Testing the textbook uncertainty estimate for a linear potential in three dimensions

(a) A particle in three dimensions has H = −∇² + V with V = 2r (ħ²/2m = 1). E₀ is its lowest energy. The kinetic energy here is at least (9/4)/⟨r²⟩. Let C be the minimum over s > 0 of F = 9/(4s²) + V(s). Prove or refute the claim E₀ ≥ C.
(b) E₀ is its lowest energy with angular momentum ℓ = 2. The kinetic energy here is at least (49/4)/⟨r²⟩. Let C be the minimum over s > 0 of F = 49/(4s²) + V(s). The rest is as in (a).
(c) E₀ is its lowest energy with angular momentum ℓ = 3. The kinetic energy here is at least (81/4)/⟨r²⟩. Let C be the minimum over s > 0 of F = 81/(4s²) + V(s). The rest is as in (a).

Bounds, including those on C, are rounded outwards (lower ones down, upper ones up). Gaps and percentages come from the rounded numbers as printed.

(a) The ground state has no node, so work among radial states. Here ∇²ψ = ψ″ + 2ψ′/r, with weight r².

Jensen's inequality would settle it if V were convex in r², but 2r is concave in it. Here F = 2s + 9/(4s²), and
  s²(F − 157/40) = 2s³ − 157s²/40 + 9/4 = (s − 4/3)²(2s + 49/120) + (s − 37/30)² + 2/675 ≥ 0
while F(4/3) = 8/3 + 81/64 = 755/192 < 3.94. So C is at most that, and at least 157/40 > 3.92.

The state ψ = e^(−a²r²/2) has ⟨rⁿ⁺²⟩/⟨rⁿ⟩ = (n + 3)/(2a²) and ⟨r⟩ = 2/(√π·a), and kinetic energy 3a²/2. So ⟨H⟩ = 3a²/2 + 4/(√π·a), which has a minimum near a = 0.909, and a = 1 gives E₀ ≤ 3/2 + 4/√π < 3.76. That is less than C, so the claim is false.

A valid lower bound. For real W(r), integrating ‖ψ′ + Wψ‖² by parts gives H = A†A + U, with A = d/dr + W and U = V + div W − W², where div W = W′ + 2W/r (it is enough to treat ψ that vanish near r = 0). As A†A ≥ 0, E₀ ≥ inf U, and a number lies under U if the difference can be written with no negative term. With W = a, U = 2r − a² + 2a/r, and inf U is largest near a = 1.00. For W = 1,
  div W = 2/r and W² = 1
  U = 2r − 1 + 2/r
  r(U − 3) = 2r² − 4r + 2 = 2(r − 1)² ≥ 0
so E₀ ≥ 3.

So 3.00 ≤ E₀ ≤ 3.76, a gap of 20% of the zero-point energy. Numerically (uncertified) E₀ ≈ 3.712. On the same scale the lower bound misses it by 19%, and the upper by 1.3%. C ≈ 3.931 lies above the numerical E₀ by 5.9% of that scale.

(b) Writing ψ = r²Yf(r), with Y a spherical harmonic, makes f a radial function in 7 dimensions, with ∇²f = f″ + 6f′/r and weight r⁶.

Jensen's inequality would settle it if V were convex in r², but 2r is concave in it. Here F = 2s + 49/(4s²), and
  s²(F − 69/10) = 2s³ − 69s²/10 + 49/4 = (s − 23/10)²(2s + 23/10) + 83/1000 ≥ 0
while F(7/3) = 14/3 + 9/4 = 83/12 < 6.917. So C is at most that, and at least 69/10 = 6.9.

The state f = e^(−a²r²/2) has ⟨rⁿ⁺²⟩/⟨rⁿ⟩ = (n + 7)/(2a²) and ⟨r⟩ = 16/(5√π·a), and kinetic energy 7a²/2. So ⟨H⟩ = 7a²/2 + 32/(5√π·a), which has a minimum near a = 0.802, and a = 3/4 gives E₀ ≤ 63/32 + 128/(15√π) < 6.784. That is less than C, so the claim is false.

A valid lower bound. For real W(r), integrating ‖f′ + Wf‖² by parts gives H = A†A + U, with A = d/dr + W and U = V + div W − W², where div W = W′ + 6W/r (it is enough to treat f that vanish near r = 0). With W = a, U = 2r − a² + 6a/r, and inf U is largest near a = 1.44. For W = 3/2,
  div W = 9/r and W² = 9/4
  U = 2r − 9/4 + 9/r
  r(U − 423/68) = 2r² − 144r/17 + 9 = 2(r − 36/17)² + 9/289 ≥ 0
so E₀ ≥ 423/68 > 6.220.

So 6.220 ≤ E₀ ≤ 6.784, a gap of 8.4% of the height above the bottom of the well. Numerically (uncertified) E₀ ≈ 6.7436. On the same scale the lower bound misses it by 7.8%, and the upper by 0.60%. C ≈ 6.9157 lies above the numerical E₀ by 2.6% of that scale.

(c) Writing ψ = r³Yf(r), with Y a spherical harmonic, makes f a radial function in 9 dimensions, with ∇²f = f″ + 8f′/r and weight r⁸.

Jensen's inequality would settle it if V were convex in r², but 2r is concave in it. Here F = 2s + 81/(4s²), and
  s²(F − 49/6) = 2s³ − 49s²/6 + 81/4 = (s − 8/3)²(2s + 1/2) + 2(s − 26/9)² + 1/324 ≥ 0
while F(8/3) = 16/3 + 729/256 = 6283/768 < 8.181. So C is at most that, and at least 49/6 > 8.166.

The state f = e^(−a²r²/2) has ⟨rⁿ⁺²⟩/⟨rⁿ⟩ = (n + 9)/(2a²) and ⟨r⟩ = 128/(35√π·a), and kinetic energy 9a²/2. So ⟨H⟩ = 9a²/2 + 256/(35√π·a), which has a minimum near a = 0.771, and a = 3/4 gives E₀ ≤ 81/32 + 1024/(105√π) < 8.034. That is less than C, so the claim is false.

A valid lower bound. For real W(r), integrating ‖f′ + Wf‖² by parts gives H = A†A + U, with A = d/dr + W and U = V + div W − W², where div W = W′ + 8W/r (it is enough to treat f that vanish near r = 0). With W = a, U = 2r − a² + 8a/r, and inf U is largest near a = 1.59. For W = 3/2,
  div W = 12/r and W² = 9/4
  U = 2r − 9/4 + 12/r
  r(U − 15/2) = 2r² − 39r/4 + 12 = 2(r − 39/16)² + 15/128 ≥ 0
so E₀ ≥ 15/2 = 7.5.

So 7.500 ≤ E₀ ≤ 8.034, a gap of 6.7% of the height above the bottom of the well. Numerically (uncertified) E₀ ≈ 8.0178. On the same scale the lower bound misses it by 6.5%, and the upper by 0.20%. C ≈ 8.1770 lies above the numerical E₀ by 2.0% of that scale.